Boundary terms in a cluster bound for the two-orbital Kanamori model on the tetragonal lattice of chains at n = 8/5

Spin-½ electrons move on an infinite three-dimensional lattice. Each site i also has a second orbital, labelled i′. The bond vectors, in the lattice basis, are of two types:
  α (chains): (1,0,0), with t = 1, t′ = 1
  β (between chains): (0,1,0), (0,0,1), with t = 0.7, t′ = 0.7
Each site has six bonds.

  H = Σ_bonds [−t T_ij − t′ T_i′j′] + Σ_sites [U d_i + U₂ d_i′ + U′ n_i n_i′ − J_H(2 S_i·S_i′ + (1/2) n_i n_i′ − P_ii′)],

with T_ij = Σ_σ (c†_iσ c_jσ + h.c.), n_i = n_i↑ + n_i↓, d_i = n_i↑ n_i↓, S_i the spin at i and P_ij = c†_i↑ c†_i↓ c_j↓ c_j↑ + h.c. Here U = 4, U₂ = 4, U′ = 3.2 and J_H = 0.4. There are n = 8/5 electrons per site, and e is the ground-state energy per site.

Take the cluster 000 001 100, with sites numbered 1 to 3 in that order. Sites are named by position, so 100 is the site at (1,0,0). Which equalities between the means of equivalent operators raise its lower bound on e most, starting from equal weights?

Bounds are rounded outwards (lower ones down, upper ones up). Gaps and percentages come from the printed numbers.

Averaging a ground state over the lattice's symmetries keeps its energy and gives equivalent terms equal means. So if a cluster operator h has the same total coefficient, for each type of term, as one cell of H − μ Σ (n_i + n_i′), then e − 1.6μ = ⟨h⟩, which is at least the lowest level λ of h over all sectors of particle number and Sᶻ. Each bound has its own best μ, and a cluster's means refer to a mixture of the lowest states of h with the right density. The cluster has the bonds α 13, β 12. Equal weights give
  h = −(T_13 + T_1′3′) − 1.4(T_12 + T_1′2′) + (4/3)(d_1 + d_1′ + d_2 + d_2′ + d_3 + d_3′) + (n_1 n_1′ + n_2 n_2′ + n_3 n_3′) − (4/15)(S_1·S_1′ + S_2·S_2′ + S_3·S_3′) + (2/15)(P_11′ + P_22′ + P_33′) − μ[(1/3)(n_1 + n_1′ + n_2 + n_2′ + n_3 + n_3′)],
and e ≥ −4.0043 at μ ≈ 2.63. The largest sector has 400 states. Some of the means that should agree are (uncertified)
  d_1 0.179, d_2 0.124, d_3 0.071;
  d_1′ 0.179, d_2′ 0.124, d_3′ 0.071;
  n_1 n_1′ 0.761, n_2 n_2′ 0.547, n_3 n_3′ 0.350;
  n_1 0.912, n_2 0.801, n_3 0.688;
  n_1′ 0.912, n_2′ 0.801, n_3′ 0.688.

Upper bounds come from trial states. Uncorrelated sites, filled at random so as to minimize just the on-site terms, have energy 1.68. A Hartree–Fock state in a doubled cell (local spins up to 0.34 per orbital, hardly any net spin) gives e ≤ −0.0385. Separate rods holding 1/2 of the bonds, in matrix-product states of bond dimension 50, give e ≤ 0.3389. A gap is the distance from a lower bound to −0.0385, relative to the energy 1.68 + 0.0385 = 1.7185 gained over the uncorrelated sites.

If operators F and G are equivalent in the lattice, a multiple of F − G may be added to h, and the best one forces ⟨F⟩ = ⟨G⟩. We write X_ij = Σ_σ (c†_iσ c_jσ + h.c.) n_i,−σ. For the five types of operator whose means disagree most, among simple ones on up to three orbitals, imposing just the most violated relation gives
  n_1 n_1′ − n_3 n_3′, with mean 0.411: e ≥ −3.8978;
  n_1 T_1′3′ − n_3 T_1′3′, with mean 0.264: e ≥ −4.0043;
  n_1′ T_13 − n_3′ T_13, with mean 0.264: e ≥ −4.0043;
  n_1 − n_3, with mean 0.224: e ≥ −4.0043;
  n_1′ − n_3′, with mean 0.224: e ≥ −4.0043.
Each step below makes such trials and keeps the best, reoptimizing all coefficients. An arrow is a translation, and ~ another symmetry.
step | F | G | their sites | ⟨F⟩, ⟨G⟩ before | both after | lower bound | its rise as a share of the starting gap
1 | n_1 n_1′ | n_3 n_3′ | 000 → 100 | 0.761, 0.350 | 0.570 | −3.8978 | 2.7%
2 | T_11′ | T_33′ | 000 → 100 | −0.029, −0.421 | 0.00001 | −3.8978 | 0%
3 | n_1 n_1′ | n_2 n_2′ | 000 → 001 | 0.570, 0.505 | 0.548 | −3.8945 | 0.1%
4 | d_1 | d_3 | 000 → 100 | 0.137, 0.087 | 0.141 | −3.8938 | 0.02%
5 | n_3 T_1′3′ | n_1 T_1′3′ | 100 000 ~ 000 100 | 1.284, 1.026 | 0.902 | −3.8759 | 0.5%
6 | d_1′ | d_3′ | 000 → 100 | 0.142, 0.097 | 0.127 | −3.8665 | 0.2%
7 | n_3′ | n_1′ | 100 → 000 | 0.842, 0.792 | 0.796 | −3.8576 | 0.2%
8 | n_3 | n_1 | 100 → 000 | 0.826, 0.785 | 0.794 | −3.8444 | 0.3%
9 | X_3′1′ | X_1′3′ | 100 000 ~ 000 100 | 0.497, 0.470 | 0.481 | −3.8424 | 0.1%

At step 8 the largest mismatch, 0.051 between n_2′ n_3 and n_2 n_3′, would have gained 0.0008, against 0.0132 for the one kept. Steps 2, 5 and 9 bring in operators that h did not contain. Rounded to three decimals, which removes step 2, the final certificate, at μ = 2.758, adds to h
  1.007(n_1 n_1′ − n_3 n_3′) + 0.09(n_1 n_1′ − n_2 n_2′) + 1.078(d_1 − d_3) + 0.127(n_3 T_1′3′ − n_1 T_1′3′) + 1.215(d_1′ − d_3′) + 0.716(n_3′ − n_1′) + 0.626(n_3 − n_1) + 0.145(X_3′1′ − X_1′3′).
With 0, 1, 2, … electrons the lowest levels are about 0.00, −2.96, −5.23, −6.93, −8.256, −8.255, −8.209, −7.98, −7.59, −4.81, −1.34, 3.15, 8.97. The proved minimum gives e ≥ −8.2556 + 2.758 × 1.6 = −3.8428. A separate certificate, not shown, has less rounded coefficients, and its own minimum over all particle numbers gives −3.8424.

Optimizing the weights of H's terms imposes 14 relations and gives −3.8421. Whole families (on any orbitals, primed or not), with Y_ij = Σ_σ (c†_iσ c_jσ + h.c.)(n_i,−σ − n_j,−σ)², S_ij = ½ c†_i σ c_j + h.c. (σ being the Pauli matrices) and R_kij = c†_k↑ c†_k↓ (c_i↓ c_j↑ + c_j↓ c_i↑) + h.c., add to that:
family | more relations | lower bound | share of that gap closed
+ n_k S_i·S_j | 18 | −3.8351 | 0.2%
+ n_i d_j | 16 | −3.8366 | 0.1%
+ n_k T_ij | 18 | −3.8370 | 0.1%
+ X_ij | 16 | −3.8372 | 0.1%
+ d_k S_i·S_j | 18 | −3.8375 | 0.1%
+ d_k T_ij | 18 | −3.8386 | 0.1%
+ the families on up to two orbitals together | 56 | −3.8342 | 0.2%
The single families' largest mismatches at the optimized weights are n_1 S_1′·S_3′ −0.134 against n_3 S_1′·S_3′ −0.144; n_3 d_1 0.036 against n_1 d_3 0.030; n_1 T_33′ 0.236 against n_3 T_11′ 0.017; X_3′3 0.081 against X_1′1 0.002; d_1 S_1′·S_3′ −0.018 against d_3 S_1′·S_3′ −0.021; d_1′ T_33′ 0.038 against d_3′ T_11′ 0.002.
The families n_k n_i n_j, S_k·S_ij, R_kij, d_i d_j, T_ij, n_i n_j, S_i·S_j, P_ij and Y_ij, with 66 relations in all, gain next to nothing alone and have no row. The last row took 2 s from a warm start, and the nine chosen relations reach 95% of its gain over their starting point.

The gap 3.7957 of the best bound splits among the terms of H by the difference of their uncertified means:
term | coefficient per site | mean in the bound | in the best trial state | part of the gap
d_i | 4 | 0.12550 | 0.09063 | −0.139
n_i n_i′ | 3 | 0.54571 | 0.59700 | 0.154
T_ij on α bonds | −1 | 1.23945 | 0.74431 | 0.495
T_i′j′ on α bonds | −1 | 1.23946 | 0.68606 | 0.553
T_ij on β bonds | −1.4 | 1.42336 | 0.46054 | 1.348
T_i′j′ on β bonds | −1.4 | 1.42336 | 0.44468 | 1.370
Three smaller terms, not listed, make up 0.015.

Result: −3.8342 ≤ e ≤ −0.0385, a gap of 221%. The lower bound comes from adding the families on up to two orbitals together, by a separate certificate that is not shown.